Relaxation rate of a birth–death process with stimulated and spontaneous emission

A count n = 0, 1, 2, … rises by one at rate b(n) = 3(n + 1) (stimulated and spontaneous emission) and falls by one at rate d(n) = 0.25n(n − 1) + 20n/(n² + 9) (pairwise competition + substrate-inhibited removal). Bound the generator's gap Δ, with no cut-off on n.

Bounds are rounded outwards (lower ones down, upper ones up), and the constant B in Hardy's inequality is rounded up. Percentages come from the printed bounds.

For any observable f, the differences f(n+1) − f(n) decay under a tridiagonal matrix whose row n is −d(n), a(n) = b(n) + d(n+1), −b(n+1). Constants drop out, so its lowest level is Δ. A positive trial vector with successive ratios v(n) gives Chen's Barta-type bound Δ ≥ inf κ(n), κ = a(n) − d(n)/v(n−1) − b(n+1)v(n).
With v = 1, κ = (n⁵ − 4n⁴ + 7n³ − 136n² − 58n − 180)/[2(n² + 9)(n² + 2n + 10)], and runs −1, −37/26, −68/39, −49/30, −107/85, −79/102, …. Its least value is at n = 2, and gives no bound.

From π(n+1)/π(n) = b(n)/d(n+1), the equilibrium π runs 0.00077, 0.0011, 0.0019, 0.0036, 0.0070, 0.013, 0.023, 0.038, 0.056, 0.076, 0.093, 0.105, 0.110, 0.106, 0.095, 0.079, 0.062, 0.046, 0.032, 0.021, 0.013, 0.0078, …, with median 12. Hardy's inequality gives Δ ≥ 1/(4B), where B is the largest product of a tail's probability and the resistance Σ1/(πb) between it and the median. From the unrounded π, the largest on each side are 0.000767 × 679 for n ≤ 0 and 0.271 × 0.693 for n ≥ 15. So Δ ≥ 1/(4 × 0.521) ≥ 0.479.

To force κ ≥ x, take p(n) = b(n+1)v(n) from the pivots p(n) = a(n) − x − b(n)d(n)/p(n−1). Long values of b, d and a are shown to five digits, but used unrounded:
n | b | d | a | p at x = 1.27, rounded down | at 1.29, up
0 | 3 | 0 | 5 | 3.73 | 3.71
1 | 6 | 2 | 249/26 | 5.089 | 5.053
2 | 9 | 93/26 | 83/6 | 6.237 | 6.173
3 | 12 | 29/6 | 18.2 | 7.63 | 7.515
4 | 15 | 6.2 | 390/17 | 9.482 | 9.276
5 | 18 | 135/17 | 169/6 | 11.82 | 11.47
6 | 21 | 61/6 | 1967/58 | 14.58 | 14.02
7 | 24 | 749/58 | 2934/73 | 17.66 | 16.8
8 | 27 | 1182/73 | 47 | 20.97 | 19.69
9 | 30 | 20 | 54.335 | 24.45 | 22.58
10 | 33 | 5305/218 | 1617/26 | 28.07 | 25.34
11 | 36 | 759/26 | 3599/51 | 31.85 | 27.81
12 | 39 | 1763/51 | 7072/89 | 35.86 | 29.7
13 | 42 | 3601/89 | 7287/82 | 40.2 | 30.36
14 | 45 | 3843/82 | 7705/78 | 45.05 | 28.03
15 | 48 | 4195/78 | 5788/53 | 50.63 | 15.82
16 | 51 | 3244/53 | 120.14 | 57.21 | −78.46
17 | 54 | 69.141 | 9737/74 | – | –
As p(16) ≥ b(17), continue with v = 1. Then κ(17 + j) − 1.27 ≥ (50j⁵ + 3923j⁴ + 122360j³ + 1885165j² + 14218850j + 41381982)/[100(j² + 34j + 298)(j² + 36j + 333)] ≥ 0, so Δ ≥ 1.27. The pivot −78.46 shows that a finite block has a level at or below 1.29, so Δ ≤ 1.29.

The same two tests, with x optimized:
pivots kept | tail v | Δ ≥ | Δ ≤ | width over the best upper bound | seconds
4 | 1 | none | 1.89 | – | 0.1
8 | 1 | none | 1.40 | – | 0.1
12 | 1 | 1.06 | 1.315 | 20% | 0.1
15 | 1 | 1.259 | 1.295 | 2.8% | 0.1
19 | 1 | 1.2795 | 1.2836 | 0.32% | 0.1
23 | 1 | 1.28084 | 1.28118 | 0.027% | 0.1
27 | 1 | 1.28091 | 1.28093 | 0.0016% | 0.2

So 1.28091 ≤ Δ ≤ 1.28093, a width of 0.0016% of the upper bound. Hardy reaches 37% of that bound. The test function n has ⟨b⟩/Var n ≈ 40.0/13.7, about 2.28 times that bound (uncertified).